The binding threshold of a well with an algebraic tail in four dimensions

(a) A particle in four dimensions has H = −∇² + V with V = gP and P = 1/(1 + r²) − 3/(1 + r²)³ (ħ²/2m = 1). Enclose the coupling g* > 0 above which it has a negative level.
(b) As in (a), with P = 1/(1 + r²) − 4/(1 + r²)³.
(c) As in (a), with P = 1/(1 + r²) − 5/(1 + r²)³.

Bounds are rounded outwards (lower ones down, upper ones up). Gaps and percentages come from the rounded numbers as printed.

(a) A lowest bound state would be nodeless, and so lie among radial states. Here ∇²ψ = ψ″ + 3ψ′/r, with weight r³. Put y = 1/(1 + r²) ∈ (0, 1], so that y′ = −2ry², r² = 1/y − 1 and P = y − 3y³. For real W(r), integrating ‖ψ′ + Wψ‖² by parts gives H = A†A + U, with A = d/dr + W and U = V + div W − W², where div W = W′ + 3W/r. As A†A ≥ 0, H ≥ inf U, and a number lies under U if the difference can be written with no negative term. If U ≥ 0 at some g, nothing binds there or at any smaller g.

At g = 8, W = 4ry has
  div W = 8y + 8y² and W² = 16y − 16y²
  U = 24y² − 24y³ = 24y²(1 − y) ≥ 0
so g* ≥ 8.

At g = 16, W = r(5y + 16y²/5) has
  div W = 10y + 10y² + 64y³/5 and W² = 25y + 7y² − 544y³/25 − 256y⁴/25
  U = y + 3y² − 336y³/25 + 256y⁴/25 = y(y − 3/4)²(39/25 + 256y/25) + (9/25)y(y − 7/12)² ≥ 0
so g* ≥ 16.

Take ψ = (1 + 3y)φ with φ = y³. Averaging over the normalized φ², ⟨yⁿ⁺¹⟩/⟨yⁿ⟩ = (n + 4)/(n + 6), so ⟨y⟩ = 2/3, ⟨y²⟩ = 10/21, ⟨y³⟩ = 5/14, ⟨y⁴⟩ = 5/18 and ⟨y⁵⟩ = 2/9. Then
  kinetic = ⟨36y + 252y² + 288y³ − 576y⁴⟩ = 24 + 120 + 720/7 − 160 = 608/7
  potential/g = ⟨y + 6y² + 6y³ − 18y⁴ − 27y⁵⟩ = 2/3 + 20/7 + 15/7 − 5 − 6 = −16/3
so it binds once g > (608/7)/(16/3) = 114/7, and g* ≤ 114/7 < 16.286.

So 16.000 ≤ g* ≤ 16.286, a gap of 1.8% of g* itself. Numerically (uncertified) g* ≈ 16.2563. On the same scale the lower bounds 8.000 and 16.000 miss it by 51% and 1.6%, and the upper by 0.18%.

(b) Put y = 1/(1 + r²) ∈ (0, 1], so that y′ = −2ry², r² = 1/y − 1 and P = y − 4y³.

At g = 4, W = 3ry has
  div W = 6y + 6y² and W² = 9y − 9y²
  U = y + 15y² − 16y³ = y(1 − y)(1 + 16y) ≥ 0
so g* ≥ 4.

At g = 26/3, W = r(4y + 8y²/3) has
  div W = 8y + 8y² + 32y³/3 and W² = 16y + 16y²/3 − 128y³/9 − 64y⁴/9
  U = 2y/3 + 8y²/3 − 88y³/9 + 64y⁴/9 = y(y − 3/4)²(8/9 + 64y/9) + y/6 ≥ 0
so g* ≥ 26/3.

Take ψ = φ = y³. Averaging over the normalized φ², ⟨yⁿ⁺¹⟩/⟨yⁿ⟩ = (n + 4)/(n + 6), so ⟨y⟩ = 2/3, ⟨y²⟩ = 10/21 and ⟨y³⟩ = 5/14. Then
  kinetic = ⟨36y − 36y²⟩ = 24 − 120/7 = 48/7
  potential/g = ⟨y − 4y³⟩ = 2/3 − 10/7 = −16/21
so it binds once g > (48/7)/(16/21) = 9, and g* ≤ 9.

So 8.66 ≤ g* ≤ 9.00, a gap of 3.8% of g* itself. Numerically (uncertified) g* ≈ 8.955. On the same scale the lower bounds 4.00 and 8.66 miss it by 55% and 3.3%, and the upper by 0.50%.

(c) Put y = 1/(1 + r²) ∈ (0, 1], so that y′ = −2ry², r² = 1/y − 1 and P = y − 5y³.

At g = 3, W = 3ry has
  div W = 6y + 6y² and W² = 9y − 9y²
  U = 15y² − 15y³ = 15y²(1 − y) ≥ 0
so g* ≥ 3.

At g = 23/4, W = r(7y/2 + 5y²/2) has
  div W = 7y + 7y² + 10y³ and W² = 49y/4 + 21y²/4 − 45y³/4 − 25y⁴/4
  U = y/2 + 7y²/4 − 15y³/2 + 25y⁴/4 = (25/4)y²(y − 3/5)² + (1/2)y(1 − y) ≥ 0
so g* ≥ 23/4.

Take ψ = (1 + 2y)φ with φ = y². Averaging over the normalized φ², ⟨yⁿ⁺¹⟩/⟨yⁿ⟩ = (n + 2)/(n + 4), so ⟨y⟩ = 1/2, ⟨y²⟩ = 3/10, ⟨y³⟩ = 1/5, ⟨y⁴⟩ = 1/7 and ⟨y⁵⟩ = 3/28. Then
  kinetic = ⟨16y + 80y² + 48y³ − 144y⁴⟩ = 8 + 24 + 48/5 − 144/7 = 736/35
  potential/g = ⟨y + 4y² − y³ − 20y⁴ − 20y⁵⟩ = 1/2 + 6/5 − 1/5 − 20/7 − 15/7 = −7/2
so it binds once g > (736/35)/(7/2) = 1472/245, and g* ≤ 1472/245 < 6.009.

So 5.750 ≤ g* ≤ 6.009, a gap of 4.3% of g* itself. Numerically (uncertified) g* ≈ 5.9946. On the same scale the lower bounds 3.000 and 5.750 miss it by 50% and 4.1%, and the upper by 0.24%.